Bounds on the magnetization of the extended Hubbard model on the two-leg ladder at n = 2/3

Spin-½ electrons move on an infinite one-dimensional lattice with sites A and B in each cell. Each cell's bonds, with the far end's cell offset in brackets, are of two types:
  α (legs): A–A(1), B–B(1), with t = 1
  β (rungs): A–B, with t = 1.5
Each site has three bonds.

  H = Σ_bonds [−t T_ij + V n_i n_j] + Σ_sites U d_i,

with T_ij = Σ_σ (c†_iσ c_jσ + h.c.), n_i = n_i↑ + n_i↓ and d_i = n_i↑ n_i↓. Here V = 1 and U = 5. There are n = 2/3 electrons per site, or 4/3 per cell. Let m be twice the total Sᶻ per site, and e(m) the lowest energy per site at that m. How large can m be in a ground state, with and without a field term −b m?

Bounds are rounded outwards (lower ones down, upper ones up), the lines' intercepts down and trial values Φ up. Percentages come from the printed numbers, and the percentage of saturation is rounded up.

Lower bounds come from Anderson's argument. In a symmetry-averaged state equivalent terms have equal means, so one cell of H − μ Σ n_i − 2bSᶻ has the same mean as any cluster operator h with the same total coefficient for each type of term. That mean is at least the lowest level of h over all particle numbers. All sites are equivalent. The coefficients are optimized on the sites A0 B0 A1 B1, and then on A0 B0 A1 B1 A2 B2 A3 B3, there with T_ij and S_i·S_j allowed on further pairs (S_i the spin at i), in 13 s a point. Sites are named by position, so B1 is site B of cell 1. Upper bounds are from matrix-product states of bond dimension up to 56. The gap between the two is given relative to the energy 1.308 that the lowest trial state gains over uncorrelated sites, filled at random so as to minimize just the on-site terms. These have energy 0.667.

At m = 1/6, with sites numbered from 1 as listed, the coefficients on four sites, at μ = 2.05 and b = 0.1, round to
  h = −2(T_13 + T_24)/2 − 1.5(T_12 + T_34)/2 + 10(d_1 + d_2 + d_3 + d_4)/4 + 2(n_1 n_3 + n_2 n_4)/2 + (n_1 n_2 + n_3 n_4)/2 − 4.1(n_1 + n_2 + n_3 + n_4)/4 − 0.4(Sᶻ_1 + Sᶻ_2 + Sᶻ_3 + Sᶻ_4)/4.
With 0, 1, 2, … electrons the lowest levels are about 0.00, −2.83, −4.772, −4.770, −3.92, −1.32, 2.13, 7.52, 13.80. The proved minimum gives e ≥ [−4.7716 + 2.05 × 4/3 + 0.1 × 1/3]/2 ≥ −1.003. A separate certificate, not shown, has less rounded coefficients, and its own minimum over all particle numbers gives −1.002.

At m = 5/9, the coefficients on four sites, at μ = 1.636 and b = 1.395, round to
  h = −2(T_13 + T_24)/2 − 1.5(T_12 + T_34)/2 + 10(d_1 + d_2 + d_3 + d_4)/4 + 2(n_1 n_3 + n_2 n_4)/2 + (n_1 n_2 + n_3 n_4)/2 − 3.272(n_1 + n_2 + n_3 + n_4)/4 − 5.58(Sᶻ_1 + Sᶻ_2 + Sᶻ_3 + Sᶻ_4)/4.
The levels are about 0.00, −3.27, −4.797, −4.797, −3.94, −0.93, 2.93, 8.33, 15.46. The proved minimum gives e ≥ [−4.7967 + 1.636 × 4/3 + 1.395 × 10/9]/2 ≥ −0.533.

The table's other lower bounds, including all those on 8 sites, come from separate certificates that are not shown. Unless stated otherwise, what follows uses the better lower bound in each row. Full polarization is m = 2/3. Each certificate holds at every m, as a line of slope b below e(m).
m | lower bound, 4 sites | lower bound, 8 sites | upper bound | gap | the better bound's line
0 | −1.002 | −0.696 | −0.641 | 4.2% | −0.696
1/6 | −1.002 | −0.677 | −0.601 | 5.8% | −0.714 + 0.22m
1/3 | −0.843 | −0.593 | −0.512 | 6.2% | −0.838 + 0.733m
4/9 | −0.688 | −0.487 | −0.418 | 5.3% | −1.001 + 1.155m
1/2 | −0.611 | −0.421 | −0.365 | 4.3% | −1.027 + 1.211m
5/9 | −0.533 | −0.353 | −0.310 | 3.3% | −1.038 + 1.233m
2/3 | −0.378 | −0.215 | −0.191 | 1.8% | –
At full polarization any large enough b will do, so no line is listed.

Without a field, no line may lie above a trial energy at the ground state's m. Here the state with m = 0 reaches −0.641, so m ≤ (−0.641 + 0.838)/0.733 ≤ 0.27. That is 41% of saturation at most. By convexity and spin reversal e(0) is the minimum, so full polarization costs at least −0.215 + 0.641 = 0.426 and at most −0.191 + 0.696 = 0.505 per site. To beat the state with m = 4/9, saturation needs b ≥ (−0.215 + 0.418)/(2/9) ≥ 0.913.

In a field, m minimizes e − bm. A line a + sm and a trial value Φ of e − bm then require a + (s − b)m ≤ Φ.
  At b = 0.2 the state with m = 0 reaches −0.641, so m ≤ (−0.641 + 0.838)/(0.733 − 0.2) ≤ 0.37.
  At b = 0.5 the state with m = 1/6 reaches −0.684, so m ≤ (−0.684 + 1.027)/(1.211 − 0.5) ≤ 0.49.
  At b = 0.7 the state with m = 1/3 reaches −0.745, so m ≥ (−0.745 + 0.696)/(0 − 0.7) ≥ 0.07 and m ≤ (−0.745 + 1.038)/(1.233 − 0.7) ≤ 0.55.
  At b = 1 the state with m = 5/9 reaches −0.865, so m ≥ (−0.865 + 0.714)/(0.22 − 1) ≥ 0.19.

Convexity also brackets the field that holds a given m between chords (lower limits under 0.01 are left out):
  m = 1/6: b ≤ (−0.418 + 0.677)/(5/18) ≤ 0.94
  m = 1/3: b ≥ (−0.593 + 0.641)/(1/3) ≥ 0.14 and b ≤ (−0.191 + 0.593)/(1/3) ≤ 1.21
  m = 4/9: b ≥ (−0.487 + 0.601)/(5/18) ≥ 0.41 and b ≤ (−0.191 + 0.487)/(2/9) ≤ 1.34
  m = 1/2: b ≥ (−0.421 + 0.512)/(1/6) ≥ 0.54 and b ≤ (−0.191 + 0.421)/(1/6) ≤ 1.38
  m = 5/9: b ≥ (−0.353 + 0.512)/(2/9) ≥ 0.71 and b ≤ (−0.191 + 0.353)/(1/9) ≤ 1.46